Thermal correlation of the spin-½ XY ferromagnet in a field on the hexagonal diamond lattice at T = 12

The infinite hexagonal diamond lattice has sites A, B, C and D in each cell (x,y,z). The bonds are A–B, A–B(−1,0,0), A–B(0,−1,0), A–D(0,0,−1), B–C, C–D, C–D(1,0,0), C–D(0,1,0) and their translates, where a bare letter means cell 0. Each site has Pauli matrices X, Y, Z, and H is the sum of −XᵢXⱼ − YᵢYⱼ over bonds and −Zᵢ over sites. Bound ⟨X₁X₂⟩, where spin 1 is on A and spin 2 is on B, in any equilibrium state at temperature T = 12 that has all of H's symmetries.

Bounds are rounded outwards (lower ones down, upper ones up), unless marked "about". Gaps come from the printed numbers.

In equilibrium no local operator a can lower the free energy, which gives the energy–entropy balance ⟨a†[H,a]⟩/T ≥ ⟨a†a⟩ ln(⟨a†a⟩/⟨aa†⟩). The right side is convex, and so at least its tangent (1 + t)⟨a†a⟩ − c⟨aa†⟩ whenever c ≥ eᵗ.

Number the nearby sites 3 = B(−1,0,0), 4 = B(0,−1,0), 5 = D(0,0,−1), 6 = A(1,0,0), 7 = A(0,1,0), 8 = C. Then [H, X₁] = 2iZ₁Y₂ + 2iZ₁Y₃ + 2iZ₁Y₄ + 2iZ₁Y₅ − 2iY₁ and [H, Z₁] = 2iY₁X₂ − 2iX₁Y₂ + 2iY₁X₃ − 2iX₁Y₃ + 2iY₁X₄ − 2iX₁Y₄ + 2iY₁X₅ − 2iX₁Y₅, and so on. Symmetry, with complex conjugation, reduces the averages needed below to m₁ = ⟨X₁X₂⟩, m₂ = ⟨Z₁Z₂⟩, m₃ = ⟨X₁X₅⟩, m₄ = ⟨X₂X₃⟩, m₅ = ⟨X₂X₅⟩ and m₆ = ⟨Z₁⟩. Each inequality is scaled to whole numbers.

For a lower bound:
a = X₁X₂ + Y₁Y₂ − Z₁Z₂ has ⟨a†a⟩ = 3 + 4m₁ − 2m₂, ⟨aa†⟩ = 3 + 4m₁ − 2m₂ and ⟨a†[H,a]⟩ = 32m₁ + 16m₃ + 32m₄ + 16m₅, and with t = 0, c = 1 gives 2m₁ + m₃ + 2m₄ + m₅ ≥ 0.
a = Z₂ − iX₁Y₂ + iY₁X₂ − Z₁ has ⟨a†a⟩ = 4 − 8m₁ − 4m₂, ⟨aa†⟩ = 4 + 8m₁ − 4m₂ and ⟨a†[H,a]⟩ = −16 + 64m₁ + 16m₂ + 16m₃ − 32m₄ − 16m₅, and with t = 1/4, c = 9/7 gives −25 + 538m₁ + 25m₂ + 28m₃ − 56m₄ − 28m₅ ≥ 0.
a = X₂ + X₁ − iY₁Z₂ − iZ₁Y₂ has ⟨a†a⟩ = 4 + 4m₂, ⟨aa†⟩ = 4 + 8m₁ − 4m₂ and ⟨a†[H,a]⟩ = −8 + 32m₁ − 8m₂ + 16m₃ + 16m₆, and with t = 1/4, c = 9/7 gives −11 + 272m₁ − 227m₂ + 28m₃ + 28m₆ ≥ 0.
Added with weights 211, 8, 1, these make −211 + 4998m₁ − 27m₂ + 463m₃ − 26m₄ − 13m₅ + 28m₆ ≥ 0. As no m exceeds 1 in size, m₁ ≥ −173/2499, about −0.069.

For an upper bound:
a = X₁X₂ + Y₁Y₂ + Z₁Z₂ has ⟨a†a⟩ = 3 − 4m₁ − 2m₂, ⟨aa†⟩ = 3 − 4m₁ − 2m₂ and ⟨a†[H,a]⟩ = 32m₁ + 16m₃ − 32m₄ − 16m₅, and with t = 0, c = 1 gives 2m₁ + m₃ − 2m₄ − m₅ ≥ 0.
a = X₂ − X₁ − iY₁Z₂ + iZ₁Y₂ has ⟨a†a⟩ = 4 − 8m₁ − 4m₂, ⟨aa†⟩ = 4 + 4m₂ and ⟨a†[H,a]⟩ = −8 + 48m₁ + 8m₂ + 16m₃ − 32m₄ − 16m₅, and with t = −1/8, c = 23/26 gives −49 + 858m₁ + 601m₂ + 104m₃ − 208m₄ − 104m₅ ≥ 0.
a = Z₂ + iX₁Y₂ − iY₁X₂ − Z₁ has ⟨a†a⟩ = 4 + 8m₁ − 4m₂, ⟨aa†⟩ = 4 − 8m₁ − 4m₂ and ⟨a†[H,a]⟩ = 16 + 64m₁ − 16m₂ + 16m₃ + 32m₄ + 16m₅, and with t = 1, c = 11/4 gives 13 − 98m₁ − 13m₂ + 4m₃ + 8m₄ + 4m₅ ≥ 0.
Added with weights 78, 1, 45, these make 536 − 3396m₁ + 16m₂ + 362m₃ − 4m₄ − 2m₅ ≥ 0. As no m exceeds 1 in size, m₁ ≤ 230/849, about 0.271.

Imposing this for every a on k connected sites, at 12 equally spaced t up to ±0.55, with stationarity and positive density matrices on k + 1 sites, is a semidefinite program. Gaps are relative to the last interval's midpoint, 0.0875.
k | shapes of k sites | unknown averages | m₁ ≥ | m₁ ≤ | gap | time
1 | 1 | 5 | −0.306 | 1.000 | 1493% | 0.09 s
2 | 2 | 16 | 0.046 | 0.140 | 107% | 0.3 s
3 | 2 | 130 | 0.059 | 0.116 | 65% | 3 s

At k = 3, the range is [−0.651, 0.651] without the balance inequalities, [0.057, 0.230] with only the negative t, [0.052, 0.116] with only the positive t, and [0.058, 0.118] with four t up to ±0.45. Leaving out stationarity changes neither end by as much as 0.001. At other temperatures, with the t spaced to suit, it is [0.019, 0.023] at T = 48, [0.035, 0.049] at T = 24, [0.078, 0.316] at T = 6 and [0.067, 0.628] at T = 3.